Casimir bounds for Cr₈ as an 8-site fragment of the face-centred cubic lattice

All 8 sites are Cr³⁺ (s = 3/2). H = Σ J Sᵢ·Sⱼ over 9 bonds (model values, cm⁻¹):
J = 20 on 4–8, 7–8
J = 8 on 1–2, 2–3, 2–5, 4–7
J = 6 on 1–4, 3–5, 6–7
Bound E₀, the lowest of its 65,536 energies, by splitting H into solvable pieces.

Bounds are rounded outwards (lower ones down, upper ones up). Gaps, the slack and its shares come from the printed numbers.

If H is a sum of pieces, E₀ is at least the sum of their lowest eigenvalues. S(A) sums the spins on the sites A, so S(A)² = Σ s(s+1) + 2Σ Sᵢ·Sⱼ. Two such spins of sizes a and b, coupled to c (written a ⊗ b → c), have S(A)·S(B) = [c(c+1) − a(a+1) − b(b+1)]/2. Images are under (3 5).

Minimizing each bond, E₀ ≥ −4×8×(3/2)×(3/2 + 1) − 3×6×(3/2)×(3/2 + 1) − 2×20×(3/2)×(3/2 + 1) = −337.5. That would need S₂·S(1,3,5) = −3×3.75 = −11.25, below its minimum −8.25.

A star is a site with some of its neighbours. A linear program shares the couplings among stars:
  8 S₂·S(1,3,5) ≥ −8×(3/2)×(9/2 + 1) = −66
  2 S₄·S(1,7,8) ≥ −2×(3/2)×(9/2 + 1) = −16.5
  6 S₇·S(4,6,8) ≥ −6×(3/2)×(9/2 + 1) = −49.5
  4 S₄·S(1,8) ≥ −4×(3/2)×(3 + 1) = −24
  14 S₈·S(4,7) ≥ −14×(3/2)×(3 + 1) = −84
  6 S₃·S₅ ≥ −6×(3/2)×(3/2 + 1) = −22.5
Pairs in several pieces get their full J: 4 + 2 = 6 on 1–4; 6 + 2 = 8 on 4–7; 14 + 4 + 2 = 20 on 4–8; 14 + 6 = 20 on 7–8. So E₀ ≥ −66 − 16.5 − 49.5 − 24 − 84 − 22.5 = −262.5. No weights do better: ⟨Sᵢ·Sⱼ⟩ = −3.75 on 1–2, 3–5, 4–8, 6–7; −2.25 on 1–4, 2–3, 2–5, 4–7, 7–8 obeys all such inequalities at this energy. But it makes S(2,3,5)² = 11.25 + 2×(−2×2.25 − 3.75) = −5.25, below its minimum 0.75.

Adding triangles:
  2 S₂·S(1,3,5) ≥ −2×(3/2)×(9/2 + 1) = −16.5
  6 S₁·S(2,4) ≥ −6×(3/2)×(3 + 1) = −36
  3 S(2,3,5)² ≥ 3×(1/2)×(3/2) = 2.25
  4 S(4,7,8)² ≥ 4×(1/2)×(3/2) = 3
  12 S₈·S(4,7) ≥ −12×(3/2)×(3 + 1) = −72
  6 S₆·S₇ ≥ −6×(3/2)×(3/2 + 1) = −22.5
Pairs in several pieces get their full J: 6 + 2 = 8 on 1–2, 2–3; 12 + 8 = 20 on 4–8, 7–8. Subtract the squares' s(s+1) terms, 21×3.75 = 78.75. So E₀ ≥ −16.5 − 36 + 2.25 + 3 − 72 − 22.5 − 78.75 = −220.5.

S(A)², S(B)² and S(A)·S(B) commute, so mixed pieces are solvable too, bonded or not:
  0.6 S(4,7)·S(1,6,8) + 0.5 S(4,7)² + 0.1 S(1,6,8)² is least at 3 ⊗ 9/2 → 3/2: 0.6×(−16.5) + 0.5×12 + 0.1×24.75 = −1.425
  −0.6 S₁·S(6,7,8) + 0.3 S(6,7,8)² is least at 3/2 ⊗ 3/2 → 3: −0.6×2.25 + 0.3×3.75 = −0.225
  8 S₂·S(1,3,5) + 1.7 S(1,3,5)² is least at 3/2 ⊗ 7/2 → 2: 8×(−6.75) + 1.7×15.75 = −27.225
  −0.6 S₆·S(1,4,8) + 0.3 S(1,4,8)² is least at 3/2 ⊗ 3/2 → 3: −0.6×2.25 + 0.3×3.75 = −0.225
  −3.4 S₁·S(3,5) + 1.3 S(3,5)² is least at 3/2 ⊗ 1 → 5/2: −3.4×1.5 + 1.3×2 = −2.5
  4.8 S₄·S(1,8) + 0.9 S(1,8)² is least at 3/2 ⊗ 3 → 3/2: 4.8×(−6) + 0.9×12 = −18
  4.8 S₇·S(6,8) + 0.9 S(6,8)² is least at 3/2 ⊗ 3 → 3/2: 4.8×(−6) + 0.9×12 = −18
  −2 S₈·S(1,6) + 0.5 S(1,6)² is least at 3/2 ⊗ 3 → 9/2: −2×4.5 + 0.5×12 = −3
  14 S₈·S(4,7) + 3.5 S(4,7)² is least at 3/2 ⊗ 3 → 3/2: 14×(−6) + 3.5×12 = −42
Pairs in several pieces get their full J: 3.4 − 3.4 = 0 on 1–3; 4.8 + 2×0.6 = 6 on 1–4, 6–7; 1 + 0.2 − 2×0.6 = 0 on 1–6; 0.6 − 0.6 = 0 on 1–7, 4–6; 1.8 + 0.6 + 0.2 − 0.6 − 2 = 0 on 1–8, 6–8; 3.4 + 2.6 = 6 on 3–5; 7 + 1 = 8 on 4–7; 14 + 4.8 + 2×0.6 = 20 on 4–8, 7–8. Subtract the squares' s(s+1) terms, 22.4×3.75 = 84. So E₀ ≥ −1.425 − 0.225 − 27.225 − 0.225 − 2.5 − 18 − 18 − 3 − 42 − 84 = −196.6.

Any state's mean energy bounds E₀ from above. A collinear state with 2, 4, 7 down frustrates 3–5, 4–7 and gives −2×45 − 3×18 − 2×13.5 + 13.5 + 18 = −139.5. In a coupled state Sᵢ acts as gᵢS(A) (projection theorem), with g = 1 at first. Joining A to B adds the energy K times the product S(A)·S(B), where K = Σ J gᵢgⱼ over the bonds between them:
  Align S(4,7) to 3: g = 1/2, inner bonds 8×2.25 = 18.
  S₃ with S₅, 3/2 ⊗ 3/2 → 2: product (6 − 3.75 − 3.75)/2 = −0.75, K = 6, energy −4.5; g scales by 1/2 and 1/2.
  S(4,7) with S₈, 3 ⊗ 3/2 → 3/2: product (3.75 − 12 − 3.75)/2 = −6, K = 2×20×(1/2) = 20, energy −120; g scales by (12 − 6)/3.75 = 8/5 and −3/5.
  S₁ with S(3,5), 3/2 ⊗ 2 → 7/2: product (15.75 − 3.75 − 6)/2 = 3, K = 0, energy 0; g scales by (3.75 + 3)/15.75 = 3/7 and 4/7.
  S(1,3,5) with S₂, 7/2 ⊗ 3/2 → 2: product (6 − 15.75 − 3.75)/2 = −6.75, K = 8×(3/7) + 2×8×(2/7) = 8, energy −54; g scales by (15.75 − 6.75)/6 = 3/2 and −1/2.
  S(1,2,3,5) with S₆, 2 ⊗ 3/2 → 7/2: product (15.75 − 6 − 3.75)/2 = 3, K = 0, energy 0; g scales by (6 + 3)/15.75 = 4/7 and 3/7.
  S(1,2,3,5,6) with S(4,7,8), 7/2 ⊗ 3/2 → 2: product (6 − 15.75 − 3.75)/2 = −6.75, K = 6×(18/49)×(4/5) + 6×(3/7)×(4/5) = 936/245, energy −6318/245.
So E₀ ≤ 18 − 4.5 − 120 − 54 − 6318/245 < −186.28, with S = 2.

method | certified E₀ | relative gap to −191.63
9 bonds | ≥ −337.50 | 76%
+ 16 stars | ≥ −262.50 | 37%
+ 2 triangles | ≥ −220.50 | 15%
9 pieces as above | ≥ −196.60 | 2.6%
best mixed pieces found (0.1 s) | ≥ −196.51 | 2.5%
SDP, ⟨O†O⟩ ≥ 0 for O linear in the spins (22 moments, <0.1 s) | ≥ −237.51 | 24%
SDP, O quadratic (296 moments, 0.1 s) | ≥ −193.74 | 1.1%
collinear | ≤ −139.50 | 27%
coupled | ≤ −186.28 | 2.8%
matrix-product state (41 multiplets kept, S = 2, 1 s) | ≤ −191.63 | 0

Uncertified ⟨Sᵢ·Sⱼ⟩, averaged over images, in the matrix-product state (coupled state in brackets): −2.69 (−2.89) on 1–2, −2.65 (−1.98) on 1–4, −1.98 (−1.93) on 2–3, −0.75 (−0.75) on 3–5, 1.87 (2.25) on 4–7, −2.92 (−3.00) on 4–8, −2.96 (−2.31) on 6–7, −2.84 (−3.00) on 7–8. The last split's slack, −191.63 + 196.6 = 4.97, divides among its pieces by how far their means in that state (from unrounded correlations) exceed their minima:
piece | mean | minimum | share with images
4.8 S₄·S(1,8) + 0.9 S(1,8)² | −16.87 | −18 | 23%
−2 S₈·S(1,6) + 0.5 S(1,6)² | −1.88 | −3 | 23%
−3.4 S₁·S(3,5) + 1.3 S(3,5)² | −1.76 | −2.5 | 15%
14 S₈·S(4,7) + 3.5 S(4,7)² | −41.35 | −42 | 13%
0.6 S(4,7)·S(1,6,8) + 0.5 S(4,7)² + 0.1 S(1,6,8)² | −1.00 | −1.425 | 9%
4.8 S₇·S(6,8) + 0.9 S(6,8)² | −17.64 | −18 | 7%
−0.6 S₆·S(1,4,8) + 0.3 S(1,4,8)² | −0.0001 | −0.225 | 5%
8 S₂·S(1,3,5) + 1.7 S(1,3,5)² | −27.05 | −27.225 | 4%
−0.6 S₁·S(6,7,8) + 0.3 S(6,7,8)² | −0.09 | −0.225 | 3%
Rounding makes the shares total 102%.